A massless particle in a potential that changes its power: local-energy bounds for a nonlocal operator

In the continuum in three dimensions (ħ = c = 1), H = |p| + V(r), where |p| = √(−∇²) and V = 0.5r⁴/(1 + r²). Bound the lowest level E for ℓ = 0, ℓ = 1 and ℓ = 3. Gaps are relative to the kinetic energy.

Bounds are rounded outwards (lower ones down, upper ones up). Gaps come from the printed numbers.

Dividing out r^ℓ turns each sector into the radial problem in D = 3 + 2ℓ dimensions. The kernel of |p| is negative off the diagonal, so Barta's inequality survives: E ≥ inf L, with L = V + (|p|ψ)/ψ, for any positive ψ. Take ψ = z^h Q(z), with z = a²/(a² + r²), h = (D + 1)/2 and a polynomial Q. Since z^h is the Poisson kernel, |p| acts on it by a derivative in a, and further derivatives give |p|z^(h+j) = z^h Tⱼ(z)/a, with T₀ = 2hz − 1 and Tⱼ₊₁ = Tⱼ + [Tⱼ/2 − (1 − z)(hTⱼ + zTⱼ′)]/(h + j). For each number of terms, a is chosen anew and linear programs choose Q, which is rounded to integers, and interval arithmetic proves each infimum. The tables show L at a few radii, the Ritz upper bound from the same functions, and the gap between the two bounds.

For ℓ = 0, D = 3, and the recursion starts with T₀ = −1 + 4z, T₁ = −1/4 − 2z + 6z², T₂ = −1/8 − z/2 − 3z² + 8z³ and T₃ = −5/64 − z/4 − 3z²/4 − 4z³ + 10z⁴.
- a = 1.5 and Q = 1 give L = V + (−2 + 8z)/3 ≥ 1.38, tightest at r ≈ 1.2. This ψ has ⟨|p|⟩ = 1 and ⟨V⟩ ≈ 0.85860.
- a = 2 and Q = 1 + 3230z give L = V + (−1617 − 12912z + 38760z²)/(4Q) ≥ 1.45, tightest at r ≈ 1.2.
- a = 3 and Q = 11 − 45z + 50z² give L = V + (−6 + 109z − 420z² + 400z³)/(3Q) ≥ 1.565, tightest at r ≈ 1.1.
- a = 2.5 and Q = 23 − 123z + 215z² − 93z³ give L = V + (−759 + 16240z − 84048z² + 133888z³ − 59520z⁴)/(160Q) ≥ 1.591, tightest at r ≈ 0.99.
- a = 2.5 and Q = 1 + 2984z − 19110z² + 43287z³ − 27973z⁴ + 4133z⁵ give L ≥ 1.6122, tightest at r ≈ 0.61 and 1.4.
terms | L(0.2) | L(0.6) | L(1.2) | L(2.5) | L(6) | lower | upper | gap | lower bound's time
1 | 1.95 | 1.68 | 1.38 | 2.73 | 17.00 | 1.38 | 1.859 | 41% | 10 ms
2 | 1.84 | 1.66 | 1.46 | 2.54 | 15.57 | 1.45 | 1.636 | 16% | 0.2 s
3 | 1.713 | 1.626 | 1.567 | 1.665 | 17.70 | 1.565 | 1.6481 | 7.1% | 0.2 s
4 | 1.641 | 1.606 | 1.595 | 1.599 | 17.66 | 1.591 | 1.6194 | 2.4% | 0.3 s
6 | 1.6160 | 1.6123 | 1.6127 | 1.6166 | 16.32 | 1.6122 | 1.61475 | 0.22% | 0.4 s
With up to eight terms Ritz reaches 1.61470, which leaves a gap of 0.21% of the kinetic energy, itself about 1.17.

For ℓ = 1, D = 5, and the recursion starts with T₀ = −1 + 6z, T₁ = −1/6 − 2z + 8z², T₂ = −1/16 − 3z/8 − 3z² + 10z³ and T₃ = −1/32 − 3z/20 − 3z²/5 − 4z³ + 12z⁴.
- a = 2 and Q = 1 give L = V + (−1 + 6z)/2 ≥ 2.13, tightest at r ≈ 1.2. This ψ has ⟨|p|⟩ = 5/4 and ⟨V⟩ ≈ 1.6497.
- a = 1.5 and Q = 3 − 2z give L = V + (−16 + 132z − 96z²)/(9Q) ≥ 2.2, tightest at r ≈ 0 and 1.4.
- a = 3 and Q = 15 − 59z + 62z² give L = V + (−217 + 4434z − 15792z² + 14880z³)/(72Q) ≥ 2.331, tightest at r ≈ 1.3.
- a = 2.5 and Q = 22 − 120z + 212z² − 97z³ give L = V + (−1955 + 49128z − 246048z² + 401280z³ − 186240z⁴)/(400Q) ≥ 2.356, tightest at r ≈ 1.0 and 2.4.
- a = 3 and Q = 686 − 7350z + 31623z² − 67603z³ + 70729z⁴ − 26274z⁵ give L ≥ 2.37255, tightest at r ≈ 1.0 and 1.8.
terms | L(0.25) | L(0.8) | L(1.5) | L(3) | L(8) | lower | upper | gap | lower bound's time
1 | 2.46 | 2.21 | 2.20 | 4.47 | 31.18 | 2.13 | 2.900 | 45% | 9 ms
2 | 2.27 | 2.33 | 2.22 | 4.33 | 31.07 | 2.2 | 2.480 | 16% | 0.1 s
3 | 2.522 | 2.380 | 2.342 | 2.828 | 31.70 | 2.331 | 2.4164 | 5.0% | 0.2 s
4 | 2.373 | 2.359 | 2.364 | 2.938 | 31.65 | 2.356 | 2.3787 | 1.3% | 0.3 s
6 | 2.3946 | 2.37361 | 2.37277 | 2.37861 | 31.76 | 2.37255 | 2.37375 | 0.070% | 1.1 s
With up to eight terms Ritz reaches 2.37358, which leaves a gap of 0.060% of the kinetic energy, itself about 1.71.

For ℓ = 3, D = 9, and the recursion starts with T₀ = −1 + 10z, T₁ = −1/10 − 2z + 12z², T₂ = −1/40 − z/4 − 3z² + 14z³ and T₃ = −1/112 − z/14 − 3z²/7 − 4z³ + 16z⁴.
- a = 2 and Q = 1 give L = V + (−1 + 10z)/2 ≥ 3.46, tightest at r ≈ 1.6. This ψ has ⟨|p|⟩ = 9/4 and ⟨V⟩ ≈ 1.6283.
- a = 3 and Q = 14 − 57z + 61z² give L = V + (−393 + 9550z − 34680z² + 34160z³)/(120Q) ≥ 3.625, tightest at r ≈ 1.5.
- a = 2.5 and Q = 37 − 240z + 486z² − 248z³ give L = V + (−3211 + 104470z − 592440z² + 1091440z³ − 555520z⁴)/(350Q) ≥ 3.64, tightest at r ≈ 1.7.
- a = 2.5 and Q = 1 + 12647z − 91057z² + 229807z³ − 218194z⁴ + 70870z⁵ give L ≥ 3.6572, tightest at r ≈ 1.1 and 1.8.
- With two terms the search removed under 15% of the error, so no bound is listed.
terms | L(0.3) | L(1) | L(2) | L(4) | L(10) | lower | upper | gap | lower bound's time
1 | 4.39 | 3.75 | 3.60 | 8.03 | 49.20 | 3.46 | 3.879 | 16% | 9 ms
3 | 3.950 | 3.700 | 3.656 | 8.397 | 49.66 | 3.625 | 3.6969 | 2.8% | 0.2 s
4 | 3.666 | 3.689 | 3.652 | 7.671 | 49.63 | 3.64 | 3.6647 | 0.95% | 0.3 s
6 | 3.7593 | 3.6577 | 3.6588 | 7.572 | 49.26 | 3.6572 | 3.66060 | 0.13% | 0.6 s
With up to eight terms Ritz reaches 3.66046, which leaves a gap of 0.12% of the kinetic energy, itself about 2.61.

The step from ℓ = 0 to ℓ = 1 is between 0.7578 and 0.7614.